Two coupled potential curves

(a) A particle on the line with two internal states has H = −d²/dx² + [[V₁, C], [C, V₂]] (ħ²/2m = 1), with V₁ = 4x², V₂ = 9x² − 6x + 1 and C = 2x. Enclose its lowest energy E₀.
(b) As in (a), with V₂ = 9x² − 6x + 2.

Bounds are rounded outwards (lower ones down, upper ones up). Gaps and percentages come from the rounded numbers as printed.

(a) Each channel obeys −d²/dx² ≥ W′ − W² with a W of its own. So with Uᵢ = Vᵢ + Wᵢ′ − Wᵢ², H ≥ E if U₁ > E and (U₁ − E)(U₂ − E) ≥ C² everywhere.

Take W₁ = W₂ = 3x/2 − 1/2, and E = 1/2. Then
  U₁ − E = 7x²/4 + 3x/2 + 3/4 = (3/4)(x + 1)² + x²
  U₂ − E = 27x²/4 − 9x/2 + 7/4
  (U₁ − E)(U₂ − E) − C² = 189x⁴/16 + 9x³/4 − 21x²/8 − 3x/4 + 21/16 = (x − 1/3)²[(189/16)(x + 3/7)² + 9/14] + 1
so E₀ ≥ 1/2 = 0.5.

Take W₁ = 5x/3 and W₂ = 8x/3 − 1, and E = 7/6. Then
  U₁ − E = 11x²/9 + 1/2
  U₂ − E = 17x²/9 − 2x/3 + 3/2
  (U₁ − E)(U₂ − E) − C² = 187x⁴/81 − 22x³/27 − 11x²/9 − x/3 + 3/4 = (x − 3/4)²[(187/81)(x + 39/68)² + 1963/3672] + (17/108)(x + 3/8)²
so E₀ ≥ 7/6 > 1.16.

Upper bound. Put exp(−a(x − bᵢ)²/2) in channel i, with overlap exp(−a(b₁ − b₂)²/4). For a = 2, b₁ = 0 and b₂ = 1/2, the channels' energies are 1 + 1 = 2 and 1 + 9/4 + 1/4 = 7/2, and their coupling is e^(−1/8)/2. So E₀ ≤ 11/4 − √((3/4)² + e^(−1/4)/4) < 1.88.

So 1.16 ≤ E₀ ≤ 1.88, a gap of 32% of the height above the lower adiabatic curve's minimum (2.27). Numerically (uncertified) E₀ ≈ 1.758. On the same scale the lower bounds 0.50 and 1.16 miss it by 55% and 26%, and the upper by 5.4%.

(b) Take W₁ = W₂ = 3x/2 − 1/4, and E = 6/5. Then
  U₁ − E = 7x²/4 + 3x/4 + 19/80 = (7/4)(x + 3/14)² + 11/70
  U₂ − E = 27x²/4 − 21x/4 + 179/80
  (U₁ − E)(U₂ − E) − C² = 189x⁴/16 − 33x³/8 − 387x²/160 + 69x/160 + 3401/6400 = (x − 1/2)²[(189/16)(x + 41/126)² + 949/1680] + (1/2)(x + 13/40)² + 79/3200
so E₀ ≥ 6/5 = 1.2.

Take W₁ = 5x/3 and W₂ = 7x/3 − 1, and E = 7/5. Then
  U₁ − E = 11x²/9 + 4/15
  U₂ − E = 32x²/9 − 4x/3 + 29/15
  (U₁ − E)(U₂ − E) − C² = 352x⁴/81 − 44x³/27 − 31x²/45 − 16x/45 + 116/225 = (352/81)(x² − 3x/16 − 1/5)² + (581/648)(x − 1104/2905)² + 9988/47061
so E₀ ≥ 7/5 = 1.4.

For a = 2, b₁ = 0 and b₂ = 1, the channels' energies are 1 + 1 = 2 and 1 + 9/4 + 5 = 33/4, and their coupling is e^(−1/2). So E₀ ≤ 41/8 − √((25/8)² + 1/e) < 1.95.

So 1.40 ≤ E₀ ≤ 1.95, a gap of 30% of the height above the lower adiabatic curve's minimum (1.84). Numerically (uncertified) E₀ ≈ 1.835. On the same scale the lower bounds 1.20 and 1.40 miss it by 35% and 24%, and the upper by 6.3%.